Two bosons in a row of four wells, in one dimension

Two bosons (ħ = m = 1) move in the continuum on the whole line, in the potential v(x) = −3/cosh²(x + 3) − 2/cosh²(x + 1) − 3/cosh²(x − 1) − 3/cosh²(x − 3). They have the Rydberg-dressed repulsion w(r) = 0.5/[1 + r⁶]. E is the lowest level, and E′ the second level.

Bounds, including those on v and orbital energies, are rounded outwards (lower ones down, upper ones up). Gaps come from the printed numbers.

Cutting the line at ±7 with Neumann conditions can only lower E, and v ≥ −0.005 outside. With one or two particles out there, their repulsion dropped and the rest bounded as below, the energy is at least −2.737 − 0.005 = −2.742 or −2 × 0.005 = −0.010. So a lower bound for |x| < 7 holds on the whole line, up to −2.742.

Inside the cuts, orbitals 1 to 4 have energies of at least −2.737, −2.350, −2.176, −1.635. Dropping w gives E ≥ −2 × 2.737 = −5.474.

A preliminary trial state gives E ≤ −5.23. Bazley's inequality w ≥ P[P(w + c)⁻¹P]⁻¹P − c holds for any projection P and shift c > 0. If P keeps the orbital products with energy under the cutoff −5.23 + c, all others stay at or above −5.23, and a finite matrix gives the bound. For the orbitals (1,1) alone, ⟨w⟩ ≈ 0.269 would become 1/4.432 − 0.1 ≈ 0.126 at c = 0.1. The cutoff −5.13 keeps one state and gives −5.347. The best trial state's main configurations in the first eight orbitals have these uncertified weights.
orbitals | energy | in that matrix's lowest state | in the best trial state
(1,1) | −2 × 2.737 = −5.474 | 1.0000 | 0.9444
(1,2) | −2.737 − 2.350 = −5.087 | left out | 0.0255
(3,3) | −2 × 2.176 = −4.352 | left out | 0.0100
(1,3) | −2.737 − 2.176 = −4.913 | left out | 0.0071
(1,4) | −2.737 − 1.635 = −4.372 | left out | 0.0058
(2,3) | −2.350 − 2.176 = −4.526 | left out | 0.0034
(2,2) | −2 × 2.350 = −4.700 | left out | 0.0011
all others | – | under 0.0005 | 0.0027

Rayleigh–Ritz with walls at ±7 gives upper bounds, and gaps are relative to w's effect, 0.235.
c | cutoff | Neumann states | lower | upper | gap | time
0.1 | −5.13 | 1 | −5.35 | −5.20 | 64% | 20 ms
0.7 | −4.53 | 4 | −5.255 | −5.213 | 18% | 30 ms
2 | −3.23 | 12 | −5.2412 | −5.2368 | 1.9% | 30 ms
5 | −0.23 | 51 | −5.23956 | −5.23919 | 0.16% | 30 ms
10 | 4.77 | 136 | −5.23944 | −5.23933 | 0.047% | 40 ms
30 | 24.77 | 462 | −5.2393938 | −5.2393884 | 0.0023% | 0.23 s
So −5.2393938 ≤ E ≤ −5.2393884. Removing one particle leaves one particle in [−2.73603, −2.73602], costing 2.5033584 to 2.5033738.

The same method encloses the other states.
state | bound without w (inside the cuts) | main orbitals and weight | lower | upper | minus E
second level | −5.087 | (1,2), 93% | −5.056156 | −5.056136 | [0.1832324, 0.1832578]
third level | −4.913 | (1,3), 88% | −4.6523086 | −4.6522990 | [0.5870798, 0.5870948]

Other repulsions give:
w | E | E′ − E
0.05/[1 + r⁶] | [−5.44550, −5.44548] | [0.36432, 0.36436]
0.125/[1 + r⁶] | [−5.40690, −5.40688] | [0.33091, 0.33095]
0.25/[1 + r⁶] | [−5.34610, −5.34609] | [0.27707, 0.27710]
0.75/[1 + r⁶] | [−5.15766, −5.15764] | [0.12061, 0.12065]